Second-order bounds on the occupation of 2b₁ in ozone

Ozone, O₃, lies in the yz plane, with z pointing from O along the bisector of its two equal bonds. It has O–O′ = 1.25 Å and ∠O′OO′ = 118°. Ĥ is the Coulomb Hamiltonian of 10 electrons (14 more are frozen) in 9 orbitals: 3b₂² 1b₁² 4b₂² 6a₁² 1a₂² of Hartree–Fock (RHF) in cc-pVDZ, and the span of their 4 most occupied MP2 natural virtuals. Its rounded integrals define a finite-basis problem, not the continuum one. Energies are in Eh, with totals counted from E(RHF) = −224.273 Eh. The Fock levels are 3b₂ −0.802 (73% on O′), 1b₁ −0.795 (61% on O), 4b₂ −0.559 (99% on O′), 6a₁ −0.542 (81% on O′), 1a₂ −0.483 (100% on O′), 2b₁ 0.036 (62% on O′), 7a₁ 0.523 (64% on O′), 5b₂ 0.594 (55% on O′) and 8a₁ 1.141. Percentages are uncertified weights of orbitals on sets of like atoms and, below, of vectors in excitations i → a of the RHF determinant (only the largest are listed).

ψ is the lowest of 1374 ¹A₁ states (in C₂v), and A is the occupation of 2b₁, the number of electrons in that orbital. Operators are projected on these states. Enclose ⟨A⟩ in ψ with a width quadratic in the error of the trial states φ: configuration interaction truncated by excitation rank. A sharp floor under the second level may be used. Bounds are rounded outwards. Widths are taken from the printed bounds; other table entries, intermediate steps and diagnostics use unrounded values.

As exceptions, shares of the width and ratios quoted in the text come from the printed numbers. The bound s on the sine of φ's angle to ψ is rounded up.

The one-electron matrix of A has the rounded eigenvalues 0 (×8), 1. Filling the unrounded ones from either end with 5 pairs gives A₋ = 0 ≤ A ≤ A₊ = 2. The second ¹A₁ level (67% 6a₁² → 2b₁²), rounded down, is β = 0.133. A verified Cholesky factorization of Ĥ − β plus a rank-one term proves that only ψ lies below it (this step needs the whole matrix, and is not timed below). Let E and a be the means in φ, r = (Ĥ − E)φ, σ = ‖r‖ and f = (A − a)φ. By Temple and Eckart, the sine of φ's angle to ψ is at most s = σ/√(σ² + (β − E)²).

For x ⊥ φ, subtracting [Ĥ, |x⟩⟨φ| − |φ⟩⟨x|] from A leaves ⟨A⟩ unchanged since ψ is an eigenstate (the hypervirial theorem). In φ, the mean becomes a′ = a − 2⟨r, x⟩ and the spread ρ = ‖f − Kx‖, where K is Ĥ − E projected off φ. Splitting ψ along and across φ then puts ⟨A⟩ between a′ ∓ 2sρ + s²(A∓ − a′ ∓ 2σ‖x‖), and solving Kx ≈ f removes the term linear in s.

CISDTQ5 has E = −0.1756 and σ = 0.02280, so s = 0.02280/√(0.02280² + 0.3086²) ≈ 0.0737. It has a = 0.1858, ‖f‖ = 0.5458 and ⟨r, f⟩ = 0. On f, K has mean 0.96213 and root mean square 1.1293, so the best multiple is x = (0.96213/1.1293²) f = 0.754 f, with ρ = 0.5458×√(1 − (0.96213/1.1293)²) ≈ 0.286. With x minimizing ρ among m vectors f, Kf, …:
m | ms | ρ | ‖x‖ | a′ | 2sρ | lower | upper
0 | – | 0.546 | 0 | 0.1858 | 0.0804 | 0.10 | 0.28
1 | 6 | 0.286 | 0.412 | 0.1858 | 0.0421 | 0.142 | 0.238
2 | 13 | 0.183 | 0.623 | 0.1865 | 0.0269 | 0.158 | 0.224
4 | 19 | 0.0869 | 0.820 | 0.1859 | 0.0128 | 0.171 | 0.209
8 | 27 | 0.0140 | 0.918 | 0.1860 | 0.00206 | 0.182 | 0.199
16 | 38 | 0.000327 | 0.923 | 0.1861 | 4.81×10⁻⁵ | 0.184 | 0.197
32 | 59 | 1.64×10⁻⁷ | 0.923 | 0.1861 | 2.42×10⁻⁸ | 0.184 | 0.197

At m = 16 the bounds are 0.1861 − 4.81×10⁻⁵ − 0.00543×(0.186 + 0.042) and 0.1861 + 4.81×10⁻⁵ + 0.00543×(1.814 + 0.042). The two terms in ρ are then 0.74% of the width, against 89% at m = 0. The last x is 76% 1a₂² → 2b₁², 9.5% 1b₁ → 2b₁ and 6.8% RHF, and its largest contributions to a′ − a are 3.0×10⁻⁵ (3b₂² 4b₂ 6a₁ 1a₂² → 2b₁² 7a₁² 5b₂ 8a₁), 2.7×10⁻⁵ (3b₂ 4b₂² 6a₁ 1a₂² → 2b₁² 7a₁ 5b₂ 8a₁²) and 2.7×10⁻⁵ (3b₂ 4b₂² 6a₁ 1a₂² → 2b₁² 7a₁² 5b₂ 8a₁).

Diagonalization gives 0.18609, from which these errors are counted. Each row uses the first m within 15% of its best width (before clipping to A's range), and the last column divides its width by 0.186, the distance from RHF's 0 to the uncertified true 0.186 (A₋ or A₊ marks a bound no better than that):
φ | dimension | σ | s | error of a | of the last a′ | width at m = 0 | m used | lower | upper | relative width
RHF | 1 | 0.553 | 0.973 | −0.19 | −0.19 | 1.9 | 0 | A₋ | 1.9 | 10
CISD | 67 | 0.213 | 0.589 | −0.045 | −0.013 | 1.4 | 8 | A₋ | 0.95 | 5.1
CISDT | 277 | 0.169 | 0.493 | −0.020 | −0.0056 | 1.2 | 8 | 0.04 | 0.71 | 3.6
CISDTQ | 720 | 0.0463 | 0.149 | −0.0015 | −0.00023 | 0.38 | 16 | 0.179 | 0.228 | 0.26
CISDTQ5 | 1119 | 0.0228 | 0.0737 | −0.00025 | −4.0×10⁻⁵ | 0.18 | 16 | 0.184 | 0.197 | 0.070
CISDTQ56 | 1328 | 0.00384 | 0.0125 | −5.5×10⁻⁶ | −7.3×10⁻⁷ | 0.028 | 16 | 0.18605 | 0.18638 | 0.0018

For RHF the commutator gains less than 15%. From CISD to CISDTQ56, s falls 47-fold, the plain width 50-fold and the corrected one 2900-fold. The largest changes of occupation from RHF are 1b₁ −0.034, 1a₂ −0.151, 2b₁ +0.186, 7a₁ +0.029 and 5b₂ +0.036 (uncertified).

Changing O–O′ from 1.25 Å, with new orbitals, CISDTQ56 gives:
O–O′ | RHF | range | s | m | ρ | a′ | lower | upper
1.50 Å | 0 | [0, 2] | 0.026 | 32 | 5.7×10⁻⁶ | 0.3441 | 0.3438 | 0.3453
1.70 Å | 0 | [0, 2] | 0.029 | 32 | 3.2×10⁻⁵ | 0.3147 | 0.3144 | 0.3161

So ⟨A⟩ is higher at 1.50 Å than at any other value shown.